Weighted cluster bounds for the ionic Hubbard model on the Tasaki square lattice at n = 1

Spin-½ electrons move on an infinite two-dimensional lattice with sites A, B and C in each cell. Each cell's bonds, with the far end's cell offset in brackets, are of two types:
  α (base): A–A(1,0), A–A(0,1)
  β (teeth): A–B, A–C, B–A(1,0), C–A(0,1)
Coordination numbers are 8 for A, and 2 for B and C.

  H = −Σ_bonds t T_ij + Σ_sites [U d_i + ε n_i],

with T_ij = Σ_σ (c†_iσ c_jσ + h.c.), n_i = n_i↑ + n_i↓ and d_i = n_i↑ n_i↓. Here t = 1 and U = 16; ε = 0.5 on A; ε = −0.5 on B and C. There is n = 1 electron per site, and e is the ground-state energy per site. How well do clusters of 2 to 8 sites, and stars, bound e from below?

Bounds are rounded outwards (lower ones down, upper ones up), and levels are rounded down unless marked “about”. Unless stated otherwise, gaps and percentages come from the printed numbers.

Single bonds. Sharing each site's terms equally among its bonds writes H − μ Σ n_i, with μ = 7, as a sum of two-site operators h.
  α, 2 per cell (1 = A, 2 = A): h = −T_12 + 2(d_1 + d_2) − 0.8125(n_1 + n_2). Its covalent and even ionic singlets form [[−1.625, −2], [−2, 0.375]]. With N = 0 to 4 electrons the lowest levels are 0, −1.8125, −0.625 − √5 ≥ −2.8611, −1.4375 and 0.75.
  β, 4 per cell (1 = A, 2 = B): h = −T_12 + 2 d_1 + 8 d_2 − 0.8125 n_1 − 3.75 n_2. Its covalent and two ionic singlets form [[−4.5625, −√2, −√2], [−√2, 0.375, 0], [−√2, 0, 0.5]]. The levels are 0, −4.0582, −5.2642, −59/32 − (5/32)√137 ≥ −3.6727 and 0.875.
A cell has ⟨Σ n_i⟩ = 3, so e ≥ [2 × (−2.8611) + 4 × (−5.2642) + 7 × 3]/3 ≥ −1.9264.

Stars. Give each site its own terms, with μ = 8, and half of each of its bonds. Its neighbours then enter through a single orbital 2, with hopping ½√(Σt²).
  A: Σt² = 8 × 1², so h = −√2 T_12 + 16 d_1 − 7.5 n_1, with lowest levels 0, −3.75 − 0.25√257 ≥ −7.7579, −8.4016, −3.25 − 0.25√321 ≥ −7.7292 and 1 for N = 0 to 4.
  B and C: Σt² = 2 × 1², so h = −√0.5 T_12 + 16 d_1 − 8.5 n_1, with lowest levels 0, −4.25 − 0.75√33 ≥ −8.5585, −8.7436, −4.75 − 0.25√233 ≥ −8.5661 and −1 for N = 0 to 4.
So e ≥ [−8.4016 + 2 × (−8.7436) + 8 × 3]/3 = −0.6296.

Upper bounds come from trial states. Uncorrelated sites, filled at random so as to minimize just the on-site terms, have energy −1/6. A Hartree–Fock state (local spins up to 0.49, a net spin of 0.25 per site) gives e ≤ −0.3535. Separate strips holding 5/6 of the bonds, in matrix-product states of bond dimension 120, give e ≤ −0.3667. A gap is the distance from a lower bound to −0.3667, relative to the energy −1/6 + 0.3667 ≈ 0.2000 gained over the uncorrelated sites.

Anderson's clusters. Averaging a ground state over the lattice's symmetries keeps its energy and gives equivalent terms equal means. The equivalent sites are B ~ C. So if a cluster operator h has the same total coefficient, for each type of term, as one cell of H − μ Σ n_i, then 3e − 3μ = ⟨h⟩, which is at least the lowest level λ of h over all sectors of particle number and Sᶻ. Each bound has its own best μ, and a cluster's means refer to a mixture of the lowest states of h with the right density. The table gives the lower bound on e when each total is shared equally, and when the shares are optimized. Sites are named by position, so B10 is site B of cell (1,0).
row | sites | shape | bonds | largest sector | equal weights | optimized | gap | seconds
(a) | A00 B00 A10 | triangle | 1α 2β | 9 | −0.8334 | −0.8334 | 233% | <0.1
(b) | A00 B00 C00 A01 | triangle, one dangling site | 1α 3β | 36 | −0.8794 | −0.8316 | 232% | 0.1
(c) | A00 B00 C00 A01 A10 | two triangles | 2α 4β | 100 | −0.6778 | −0.5967 | 115% | 0.2
(d) | A00 B00 A01 B01 A10 A11 | two triangles, 4-ring | 4α 4β | 400 | −0.6618 | −0.6089 | 121% | 0.3
(e) | A01 B01 A10 C10 A11 B11 | two triangles, one dangling site | 2α 5β | 400 | −0.6970 | −0.5810 | 107% | 0.6
(f) | A00 B00 C00 A01 B01 A10 A11 | three triangles, 4-ring | 4α 6β | 1225 | −0.5834 | −0.5509 | 92% | 2
(g) | A01 B01 A10 C10 A11 B11 A21 | three triangles | 3α 6β | 1225 | −0.6274 | −0.4939 | 64% | 2
(h) | A00 B00 C00 A01 B01 A10 C10 A11 | four triangles, 4-ring | 4α 8β | 4900 | −0.5395 | −0.5395 | 86% | 2
(i) | A01 B01 A10 C10 A11 B11 C11 A12 | three triangles, one dangling site | 3α 7β | 4900 | −0.6392 | −0.4810 | 57% | 10
With equal weights (b), (e) and (i) each lose to some smaller cluster. Optimized, (g) with 7 sites beats every equal-weight row. At equal size, optimized (e) beats (d), (g) beats (f) and (i) beats (h) despite having fewer bonds.

Number the sites as listed, from 1. Row (b) has bonds α 14, β 12 13 34. Its optimized weights, at μ = 4.42, round to
  h = −2 T_14 − 0.24 T_12 − 1.94 T_13 − 1.82 T_34 + 8.81 d_1 + 7.19 d_4 + 1.41 d_2 + 30.59 d_3 − 2.33 n_1 − 1.59 n_4 − 0.16 n_2 − 9.68 n_3.
With 0, 1, 2, … electrons the lowest levels are about 0.00, −10.73, −15.52, −15.752, −15.755, −14.50, −8.92, −0.84, 20.48. The proved minimum gives e ≥ [−15.7547 + 4.42 × 3]/3 ≥ −0.8316.

Row (c) has bonds α 14 15, β 12 13 25 34. Its optimized weights, at μ = 7.06, round to
  h = −2(T_14 + T_15)/2 − 2.66(T_12 + T_13)/2 − 1.34(T_25 + T_34)/2 + 12.9 d_1 + 3.1(d_4 + d_5)/2 + 32(d_2 + d_3)/2 − 5.83 n_1 − 0.73(n_4 + n_5)/2 − 15.12(n_2 + n_3)/2.
The levels are about 0.00, −8.97, −16.86, −22.28, −22.968, −22.970, −21.98, −20.35, −13.82, −5.13, 4.64. The proved minimum gives e ≥ [−22.9701 + 7.06 × 3]/3 = −0.5967.

Row (e) has bonds α 15 35, β 12 25 34 45 56. Its optimized weights, at μ = 7.01, round to
  h = −2(T_15 + T_35)/2 − 1.21(T_12 + T_34)/2 − 2.4(T_25 + T_45)/2 − 0.39 T_56 + 2.86(d_1 + d_3)/2 + 13.14 d_5 + 30.96(d_2 + d_4)/2 + 1.04 d_6 − 0.6(n_1 + n_3)/2 − 5.91 n_5 − 14.71(n_2 + n_4)/2 − 0.31 n_6.
The levels are about 0.00, −8.68, −16.33, −21.80, −22.46, −22.775, −22.773, −22.06, −21.11, −19.47, −12.88, −4.52, 4.94. The proved minimum gives e ≥ [−22.7750 + 7.01 × 3]/3 ≥ −0.5817. A separate certificate, not shown, has less rounded coefficients, and its own minimum over all particle numbers gives −0.5810.

Row (g) has bonds α 15 35 57, β 12 25 34 45 56 67. In its certificate, at μ = 7.65, h is the sum over rows of the coefficient times the average of the operators.
operators | equal share | mean at equal shares (uncertified) | optimized coefficient, rounded
T_ij on β bonds, total −4:
  T_12, T_34, T_67 | 1/2 | 0.52 | −1.25
  T_25, T_45, T_56 | 1/2 | 0.09 | −2.75
d_i on A, total 16:
  d_1, d_3, d_7 | 3/4 | 0.04 | 2.63
  d_5 | 1/4 | 0.09 | 13.37
n_i on A, total −7.15:
  n_1, n_3, n_7 | 3/4 | 0.99 | −0.85
  n_5 | 1/4 | 1.02 | −6.3
The terms that leave no choice add −2(T_15 + T_35 + T_57)/3 + 32(d_2 + d_4 + d_6)/3 − 16.3(n_2 + n_4 + n_6)/3.
The levels are about 0.00, −7.70, −13.79, −18.96, −23.55, −24.04, −24.431, −24.432, −23.95, −23.40, −22.48, −17.81, −12.79, −6.97, 1.10. The proved minimum gives e ≥ [−24.4318 + 7.65 × 3]/3 ≥ −0.4940. A separate certificate with less rounded coefficients gives −0.4939. Equal weights let ⟨T_12⟩ exceed ⟨T_25⟩ by 0.43, and the optimum brings both to about 0.28.

Reweighting (g) gains 0.1335, or 51% of its gap at equal weights. By the unrounded bounds of separate runs, reweighting only T_ij gives 30% of that gain, only d_i gives 10% and only n_i gives 1%. Reweighting all but T_ij gives 33%, all but d_i gives 30% and all but n_i gives 43%.

The gap 0.1272 of (g) splits among the terms of H by the difference of their uncertified means:
term | coefficient per site | mean in the bound | in the best trial state | part of the gap
T_ij on α bonds | −2/3 | 0.4773 | 0.0939 | 0.256
T_ij on β bonds | −4/3 | 0.2793 | 0.2506 | 0.038
d_i on A | 16/3 | 0.0423 | 0.0198 | −0.120
d_i on B and C | 32/3 | 0.0132 | 0.0086 | −0.049
n_i on A | 1/6 | 0.9925 | 0.9975 | 0.001
n_i on B and C | −1/3 | 1.0038 | 1.0012 | 0.001

Result: −0.4810 ≤ e ≤ −0.3667, a gap of 57%. The lower bound comes from row (i), by a separate certificate that is not shown. The best mean-field energy found, −0.3535, is too high by 0.0132 to 0.1275.